Band bottom of a tetragonal array of quantum dots with space group P4₂/m

A particle in the infinite continuum has H = −∇²/(4π²) + V. The cell is spanned by perpendicular vectors of lengths 1, 1 and 0.8. With centres in fractional coordinates, V = −0.6 in cubes of side 0.4 (parallel to the axes) centred at (0.15, 0.7, 1/2), (0.3, 0.15, 0), (0.7, 0.85, 0) and (0.85, 0.3, 1/2); and V = 0 elsewhere. Bound its least energy E₀.

Bounds are rounded outwards (lower ones down, upper ones up), and each term in a sum's upper bound is rounded up. Percentage widths come from the printed numbers.

The cubes fill f = 4×0.4³/0.8 ≈ 0.3200 of the cell. So ⟨V⟩ ≈ −0.19200, its variance is σ² ≈ 0.07834, and −0.6 ≤ E₀ ≤ −0.1920. Wave vectors are listed in the reciprocal basis, so exp(2πi G·r) is periodic for integers G = (h, j, l), and |G|² = h² + j² + 1.5625l². The ground state is periodic, and every wave but the constant has kinetic energy t = |G|² ≥ 1. Temple's bound is ⟨V⟩ − σ²/(1 − 0.6 − ⟨V⟩) ≥ −0.325. Capping all those t at 1 lowers H to 1 + V minus the projector on the constant. So E is a lower bound if 1 + V − E is positive, with harmonic mean at least 1. At E = −0.2817 that mean is 1/(0.32/0.6817 + 0.68/1.2817) ≈ 1.00004.

The Fourier coefficients are V(G) = V f F S, where F is the product of sin x/x at x = π × side × each Cartesian component of G, and S is the mean of exp(−2πi G·r) over the centres. Let w sum |V(G)|² over a set of equivalent G, so that by Parseval the w total σ². Among the first shells, it vanishes for (0, 0, 1). Off the constant, H ≥ t − 0.6, so by the Schur complement any E below 0.4 with Σ w/(t − 0.6 − E) ≤ ⟨V⟩ − E is a lower bound. Try E = −0.217, with F and w calculated from unrounded values:

G | count | t | F | S | w | w/(t − 0.383) ≤
(1, 0, 0) | 4 | 1 | 0.757 | 0.139 | 0.00164 | 0.00266
(1, 1, 0) | 4 | 2 | 0.573 | −0.182 | 0.00160 | 0.00099
(1, 0, 1) | 8 | 2.5625 | 0.482 | −0.448 | 0.01377 | 0.00632
(1, 1, 1) | 8 | 3.5625 | 0.365 | −0.769 | 0.023215 | 0.00731
(2, 0, 0) | 4 | 4 | 0.234 | −0.559 | 0.00252 | 0.00070
(2, 1, 0) | 4 | 5 | 0.177 | 0.5 | 0.001155 | 0.00026
(1, 2, 0) | 4 | 5 | 0.177 | −0.880 | 0.00358 | 0.00078

The remaining 0.03086, or 39% of σ², has t ≥ 5.5625 and adds at most 0.00596. The total, 0.02498, is under ⟨V⟩ − E ≥ 0.02499, so E₀ ≥ −0.217, which beats −0.2817.

Now keep all waves below t = Λ, and write [g] for a function's matrix in them. Schur's bound subtracts ([V²] − [V]²)/(Λ − 0.6 − E) from [V]. Capping the kinetic energy at Λ replaces [V] by [1/(Λ + V − E)]⁻¹ − Λ + E, since a positive g is at least [1/g]⁻¹. Either way, E is a lower bound if t plus that matrix has no eigenvalue below E.

waves | Λ | Ritz (upper) | Schur | capped | width/(⟨V⟩ − E₀) | time
1 | 1 | −0.192 | −0.304 | −0.282 | 502% | 3 ms
19 | 3.56 | −0.199 | −0.221 | −0.219 | 111% | 4 ms
47 | 6.25 | −0.2086 | −0.2142 | −0.2139 | 30% | 7 ms
153 | 13 | −0.2092 | −0.2114 | −0.2114 | 12% | 26 ms
395 | 24.25 | −0.20983 | −0.21055 | −0.21054 | 4.0% | 0.2 s
1011 | 45 | −0.20994 | −0.21024 | −0.21023 | 1.6% | 2.1 s

So −0.21023 ≤ E₀ ≤ −0.20994. The table's percentages take ⟨V⟩ − E₀ as 0.01794. From 153 waves on, the width falls about as Λ^−1.6. The Ritz state has kinetic energy 0.019, and 38% of its weight in the cubes, which fill 32%.

Second-order perturbation theory has Σw/t ≈ 0.00164 + 0.00080 + 0.00537 + 0.00652 + 0.00063 + 0.00023 + 0.00072, plus at most 0.00555. Its energy, in [−0.2135, −0.2079], isn't placed on either side of E₀ by these bounds.

At other strengths:

V scaled by | ⟨V⟩ | capped, one wave | E₀ from 395 waves
−1 | 0.1920 | 0.1306 | [0.17515, 0.17579]
0.25 | −0.0480 | −0.0532 | [−0.04913, −0.04907]
1 | −0.1920 | −0.2817 | [−0.21054, −0.20983]
4 | −0.7680 | −1.8217 | [−1.088, −1.075]